Magnetization curves of an Ising model on the two-sublattice honeycomb lattice, with J₁, J₂, J₂′ and J₃

The infinite two-sublattice honeycomb lattice consists of the integer points (x, y) with x − y ≡ 1 (type A) or 2 (type B) mod 3, with metric R² = x² + xy + y². Each site has a spin σ = ±1, and H = Σ J σᵢσⱼ, counting each pair once, with couplings labelled by symmetry class.

class | R² | example | pairs per site
1 | 1 | (1,0) to (0,1), A–B | 3/2
2 | 3 | (1,0) to (0,2), A–A | 3/2
2′ | 3 | (2,0) to (0,1), B–B | 3/2
3 | 4 | (1,0) to (−1,0), A–B | 3/2

Bound the least energy per site E₀ at each magnetization M from 0 to 1, for (J₁, J₂, J₂′, J₃) = (4, 2, 1, −1), (6, 1, 2, 2) and (3, 1, 1, 1).

With spatial averages M = ⟨σ⟩ and C = ⟨σᵢσⱼ⟩, the energy per site is E = (3/2)J₁C₁ + (3/2)J₂C₂ + (3/2)J₂′C₂′ + (3/2)J₃C₃. An inequality that holds in every state of a small cluster can be averaged over all the cluster's symmetry images. That makes it a linear constraint on these moments in any configuration, periodic or not. Below, a, b, c, … are the values on a cluster's sites, in order, and brackets give the classes of their pairs. Coexisting domains of two structures attain the chord between their points (M, E). Kanamori's method proves a chord to be E₀ by writing E minus the chord as a sum of nonnegative terms. Overall M = (M_A + M_B)/2.

For (4, 2, 1, −1), E = 6C₁ + 3C₂ + (3/2)C₂′ − (3/2)C₃. A search of periodic cells suggests these structures, with moments (M_A, M_B, C₁, C₂, C₂′, C₃):
I: σ = −1 only where x + y ≡ 0 mod 2 (4-site cell); (0, 0, −1/3, −1/3, −1/3, 1); M = 0, E = −5
II: σ = −1 only at (1,0), (1,2), with periods (2,2), (−2,4) (8-site 2×2 cell); (1/2, 1/2, 0, 0, 0, 1); M = 1/2, E = −3/2
III: σ = +1 everywhere; (1, 1, 1, 1, 1, 1); M = 1, E = 9

On the pair a (−1,0), b (1,0) [types BA; in class 3], L₁ = ⟨(1−a)(1+b)⟩ = 1 + M_A − M_B − C₃ ≥ 0.
On the right triangle a (0,−1), b (1,0), c (0,1) [types AAB; bc in class 1; ab in 2; ac in 3], ⟨(b+c−a)²⟩ = 3 + 2C₁ − 2C₂ − 2C₃ ≥ 1, as the sum is odd, so L₂ = 1 + C₁ − C₂ − C₃ ≥ 0.
On the centred triangle a (1,0), b (−1,1), c (0,1), d (0,2) [types AABA; ac, bc, cd in 1; ab, ad, bd in 2], ⟨(a+b+c+d−1)²⟩ = 5 − 6M_A − 2M_B + 6C₁ + 6C₂ ≥ 1, so L₃ = 2 − 3M_A − M_B + 3C₁ + 3C₂ ≥ 0.
On the centred triangle a (1,−1), b (1,0), c (2,0), d (0,1) [types BABB; ab, bc, bd in 1; ac, ad, cd in 2′], ⟨(a+b+c+d−1)²⟩ = 5 − 2M_A − 6M_B + 6C₁ + 6C₂′ ≥ 1, so L₄ = 2 − M_A − 3M_B + 3C₁ + 3C₂′ ≥ 0.
Chord I–II is exact, as E − (7M − 5) = (3/4)L₁ + (3/4)L₂ + (5/4)L₃ + (1/2)L₄ ≥ 0.
On (1,0), (0,2) [types AA; in class 2], L₅ = ⟨(1−a)(1−b)⟩ = 1 − 2M_A + C₂ ≥ 0.
On (1,0), (0,1) [types AB; in class 1], L₆ = ⟨(1−a)(1−b)⟩ = 1 − M_A − M_B + C₁ ≥ 0.
On (2,0), (0,1) [types BB; in class 2′], L₇ = ⟨(1−a)(1−b)⟩ = 1 − 2M_B + C₂′ ≥ 0.
Chord II–III is exact, as E − (21M − 12) = (3/2)L₁ + 3L₅ + 6L₆ + (3/2)L₇ ≥ 0.

So in a field, with energy E − hM, M = 0 for 0 < h < 7, M = 1/2 for 7 < h < 21 and M = 1 for h > 21. A linear program at fixed M also bounds E₀, starting from the range that the one-site moments leave each term alone (Fréchet's inequalities). The table gives its bound at the M of I and II as larger clusters are admitted, and the worst gap there, relative to the 5 by which I beats a random arrangement with the same M, which has E = 0.

M | 0 | 1/2 | gap
each term alone (Fréchet) | −12 | −3/2 | 140%
plus L on ≤ 3 sites | −12 | −3/2 | 140%
plus L on ≤ 4 sites | −5 | −3/2 | 0

For (6, 1, 2, 2), E = 9C₁ + (3/2)C₂ + 3C₂′ + 3C₃. The candidates are:
IV: σ = −1 on type A and σ = +1 on type B; (−1, 1, −1, 1, 1, −1); M = 0, E = −15/2
V: σ = −1 only at (2,0), (0,1), with periods (3,0), (0,3) (6-site √3×√3 cell); (1, −1/3, −1/3, 1, −1/3, −1/3); M = 1/3, E = −7/2
VI: σ = −1 only at (0,1), with periods (3,0), (0,3) (6-site √3×√3 cell); (1, 1/3, 1/3, 1, −1/3, 1/3); M = 2/3, E = 9/2
III: M = 1, E = 33/2

On (1,0), (2,0), (0,1) [types ABB; ab, ac in 1; bc in 2′], (a+b+c)² ≥ 1 gives L₈ = 1 + 2C₁ + C₂′ ≥ 0.
On the rectangle a (0,−1), b (−1,0), c (1,0), d (0,1) [types ABAB; ab, cd in 1; ac in 2; bd in 2′; ad, bc in 3], ⟨(a+b+c+d−1)²⟩ = 5 − 4M_A − 4M_B + 4C₁ + 2C₂ + 2C₂′ + 4C₃ ≥ 1, so L₉ = 2 − 2M_A − 2M_B + 2C₁ + C₂ + C₂′ + 2C₃ ≥ 0.
Chord IV–V is exact, as E − (12M − 15/2) = 3L₆ + (3/2)L₈ + (3/2)L₉ ≥ 0.
On the sites of L₁, L₁₀ = ⟨(1−a)(1−b)⟩ = 1 − M_A − M_B + C₃ ≥ 0.
On a (1,0), b (2,0), c (0,1), d (0,2), e (1,2) [types ABBAB; ab, ac, cd, de in 1; ad in 2; bc, be, ce in 2′; ae, bd in 3], ⟨(a+b+c+d+e−2)²⟩ = 9 − 8M_A − 12M_B + 8C₁ + 2C₂ + 6C₂′ + 4C₃ ≥ 1, so L₁₁ = 4 − 4M_A − 6M_B + 4C₁ + C₂ + 3C₂′ + 2C₃ ≥ 0.
Chord V–VI is exact, as E − (24M − 23/2) = (1/2)L₄ + L₅ + (11/2)L₆ + 2L₁₀ + (1/2)L₁₁ ≥ 0.
Chord VI–III is exact, as E − (36M − 39/2) = (3/2)L₅ + 9L₆ + 3L₇ + 3L₁₀ + 3(1 − M_A) ≥ 0.
So M = 0 for 0 < h < 12, M = 1/3 for 12 < h < 24, M = 2/3 for 24 < h < 36 and M = 1 for h > 36. At M = 0 the linear program's bound, with Fréchet's inequalities always kept, drops from −15/2 to −17/2 without L₈ and −9 without L₉. No other single L matters there.

For (3, 1, 1, 1), E = (9/2)C₁ + (3/2)C₂ + (3/2)C₂′ + (3/2)C₃. The candidates are:
IV: M = 0, E = −3
VII: σ = −1 only at (1,0), (0,2), with periods (3,0), (0,3) (6-site √3×√3 cell); (−1/3, 1, −1/3, −1/3, 1, −1/3); M = 1/3, E = −1
VIII: σ = −1 only at (1,0), with periods (3,0), (0,3) (6-site √3×√3 cell); (1/3, 1, 1/3, −1/3, 1, 1/3); M = 2/3, E = 3
III: M = 1, E = 9

On a (1,0), b (2,0), c (0,1), d (0,2) [types ABBA; ab, ac, cd in 1; ad in 2; bc in 2′; bd in 3], ⟨(a+b+c+d−1)²⟩ = 5 − 4M_A − 4M_B + 6C₁ + 2C₂ + 2C₂′ + 2C₃ ≥ 1, so L₁₂ = 2 − 2M_A − 2M_B + 3C₁ + C₂ + C₂′ + C₃ ≥ 0.
Chord IV–VII is exact, as E − (6M − 3) = (3/2)L₁₂ ≥ 0.
On the regular hexagon a (1,0), b (2,0), c (0,1), d (2,1), e (0,2), f (1,2) [types ABBAAB; ab, ac, bd, ce, df, ef in 1; ad, ae, de in 2; bc, bf, cf in 2′; af, be, cd in 3], ⟨(a+b+c+d+e+f−3)²⟩ = 15 − 18M_A − 18M_B + 12C₁ + 6C₂ + 6C₂′ + 6C₃ ≥ 1, so L₁₃ = 7 − 9M_A − 9M_B + 6C₁ + 3C₂ + 3C₂′ + 3C₃ ≥ 0.
Chord VII–VIII is exact, as E − (12M − 5) = (3/2)L₆ + (1/2)L₁₃ ≥ 0.
Chord VIII–III is exact, as E − (18M − 9) = (3/2)L₅ + (9/2)L₆ + (3/2)L₇ + (3/2)L₁₀ ≥ 0.
So M = 0 for 0 < h < 6, M = 1/3 for 6 < h < 12, M = 2/3 for 12 < h < 18 and M = 1 for h > 18. At M = 0 the linear program's bound drops from −3 to −15/4 without L₁₂. No other single L matters there.

The searches whose results were kept took 0.02 s, with candidate clusters and inequalities already listed.